A correlation in the Ising ferromagnet on the bow-tie lattice

The infinite bow-tie lattice has sites A and B in each cell (x,y). The bonds are A–A(1,0), A–B, A–B(−1,0), A–B(0,−1), A–B(−1,−1) and their translates, where a bare letter means cell 0. Each site has a spin + or −, and δᵢⱼ is 1 for equal spins and 0 otherwise. The Boltzmann weight has a factor (4/3)^δᵢⱼ for each bond. Up to a shift of the energy's zero, that is H = −ΣJσᵢσⱼ with βJ = 0.144. Bound ⟨δᵢⱼ⟩ on sites A and B, averaged over the lattice's symmetries, in any periodic Gibbs state.

Bounds are rounded outwards (lower ones down, upper ones up), and the gaps between them come from the printed numbers.

Averaging over lattice symmetries and reversing all spins keeps a state Gibbs. In a Gibbs state any finite set of free sites has Boltzmann probabilities given its boundary (the Dobrushin–Lanford–Ruelle equations), but the boundary's distribution is unknown. So any quantity's average lies between its least and greatest conditional mean, and terms that average to zero by symmetry may be added to it first. The tables give these conditional means, with one boundary state for each distinct row of means, and in each ⟨X⟩ is the wanted average.

Let site 0 = B be free, with the boundary 1 = A, 2 = A(1,0), 3 = A(0,1), 4 = A(1,1). Take X = (δ₀₁ + δ₀₂ + δ₀₃ + δ₀₄)/4.
boundary | odds +:− | X
++++ | 256:81 | 256/337
+++− | 16:9 | 57/100
++−− | 1:1 | 1/2
X is least at ++−−, so ⟨X⟩ ≥ 1/2. X is greatest at ++++, so ⟨X⟩ ≤ 256/337.

Let sites 0 = B(−1,−1) and 1 = A be free, with the boundary 2 = A(−1,−1), 3 = A(0,−1), 4 = A(−1,0), 5 = A(1,0), 6 = B, 7 = B(−1,0), 8 = B(0,−1). Take X = δ₀₁, Y = δ₁₄, V = (δ₁₅ + δ₂₃)/2 and W = δ₀₄. By symmetry ⟨Y⟩ = ⟨V⟩ and ⟨X⟩ = ⟨W⟩.
boundary | odds ++:+−:−+:−− | X | Y | V | W | X − (3/29)(Y − V) + (1/57)(X − W) | X + (3/31)(Y − V) + (11/20)(X − W)
+++++++ | 65536:11664:20736:6561 | 0.689943 | 0.825593 | 0.912797 | 0.738777 | 0.698 | 0.65465
++++++− | 4096:1296:1296:729 | 0.6505 | 0.7270 | 0.8635 | 0.7270 | 0.663 | 0.595
+++++−− | 256:144:81:81 | 337/562 | 337/562 | 0.800 | 200/281 | 0.618 | 0.519
++++−−− | 256:256:81:144 | 400/737 | 337/737 | 537/737 | 512/737 | 0.568 | 0.433
+++−+++ | 4096:1296:1296:729 | 0.6505 | 0.7270 | 0.6365 | 0.7270 | 0.640 | 0.617
+++−++− | 256:144:81:81 | 337/562 | 337/562 | 0.700 | 200/281 | 0.608 | 0.528
+++−+−− | 256:256:81:144 | 400/737 | 337/737 | 0.771 | 512/737 | 0.573 | 0.429
+++−−−− | 2304:4096:729:2304 | 0.4885 | 0.3215 | 0.8392 | 0.6785 | 0.539 | 0.334
++−++++ | 256:81:144:81 | 337/562 | 81/281 | 481/562 | 225/562 | 0.662 | 0.654
++−+++− | 16:9:9:9 | 25/43 | 18/43 | 34/43 | 18/43 | 0.623 | 0.635
++−++−− | 16:16:9:16 | 32/57 | 32/57 | 41/57 | 25/57 | 0.580 | 0.614
++−+−−− | 144:256:81:256 | 400/737 | 512/737 | 481/737 | 337/737 | 0.540 | 0.594
++−−+++ | 16:9:9:9 | 25/43 | 18/43 | 61/86 | 18/43 | 0.614 | 0.643
++−−++− | 16:16:9:16 | 32/57 | 32/57 | 89/114 | 25/57 | 0.586 | 0.608
++−−+−− | 144:256:81:256 | 400/737 | 512/737 | 0.847 | 337/737 | 0.560 | 0.575
++−−−−− | 1296:4096:729:4096 | 0.528 | 0.802 | 0.901 | 0.472 | 0.539 | 0.549
+−+++++ | 4096:729:2304:729 | 0.614 | 0.814 | 0.407 | 0.614 | 0.572 | 0.653
+−++++− | 256:81:144:81 | 337/562 | 200/281 | 100/281 | 337/562 | 0.563 | 0.634
+−+++−− | 16:9:9:9 | 25/43 | 25/43 | 25/86 | 25/43 | 0.551 | 0.610
+−++−−− | 16:16:9:16 | 32/57 | 25/57 | 25/114 | 32/57 | 1781/3306 | 0.583
+−+−+++ | 256:81:144:81 | 337/562 | 200/281 | 81/562 | 337/562 | 0.541 | 0.6546
+−+−++− | 16:9:9:9 | 25/43 | 25/43 | 9/43 | 25/43 | 0.543 | 0.617
+−+−+−− | 16:16:9:16 | 32/57 | 25/57 | 16/57 | 32/57 | 0.545 | 0.577
+−+−−−− | 144:256:81:256 | 400/737 | 225/737 | 256/737 | 400/737 | 0.547 | 0.539
X − (3/29)(Y − V) + (1/57)(X − W) is least at +−++−−−, so ⟨X⟩ ≥ 1781/3306. X + (3/31)(Y − V) + (11/20)(X − W) is greatest at +++++++, so ⟨X⟩ ≤ 0.6547.

Using every such identity gives a linear program for the boundary states' probabilities. Each row below adds one set of free sites, which replaces any that it contains. Gaps are relative to |⟨δᵢⱼ⟩ − 1/2|, the distance from random states, which is 0.0860 at the last row's midpoint.
region added | unknowns | ⟨δᵢⱼ⟩ ≥ | ⟨δᵢⱼ⟩ ≤ | gap | time
each single site | 19 | 0.500 | 0.693 | 224% | 0.02 s
B(−1,−1), A | 64 | 0.555 | 0.626 | 83% | 0.04 s
A, A(1,0) | 108 | 0.557 | 0.619 | 72% | 0.06 s
B(−1,−1), B(0,−1), A | 80 | 0.560 | 0.619 | 69% | 0.05 s
B(−1,−1), B(−1,0), A | 152 | 0.566 | 0.613 | 55% | 0.1 s
B(−1,0), A, B, A(0,1) | 160 | 0.567 | 0.613 | 53% | 0.1 s
B(−1,−1), B(0,−1), B(−1,0), A, B | 132 | 0.569 | 0.613 | 51% | 0.1 s
B(−1,−1), B(0,−1), B(−1,0), A, B, A(0,1) | 180 | 0.572 | 0.601 | 34% | 0.3 s
B(−1,0), A, B, B(−1,1), A(0,1), B(0,1), A(0,2) | 196 | 0.572 | 0.600 | 33% | 0.5 s
B(−1,−1), B(0,−1), B(−1,0), A, B, B(−1,1), A(0,1), B(0,1) | 348 | 0.572 | 0.600 | 33% | 2 s

In row 8, the range is [0.558, 0.644] from one region and its own symmetries alone, the same with identities between single sites and [0.571, 0.602] with those between pairs. With the weight (4/3)^(δᵢⱼ) changed to w^(δᵢⱼ), row 8 gives [0.524, 0.526] at w = 11/10, [0.546, 0.555] at w = 6/5, [0.619, 0.756] at w = 5/3 and [0.670, 0.966] at w = 5/2.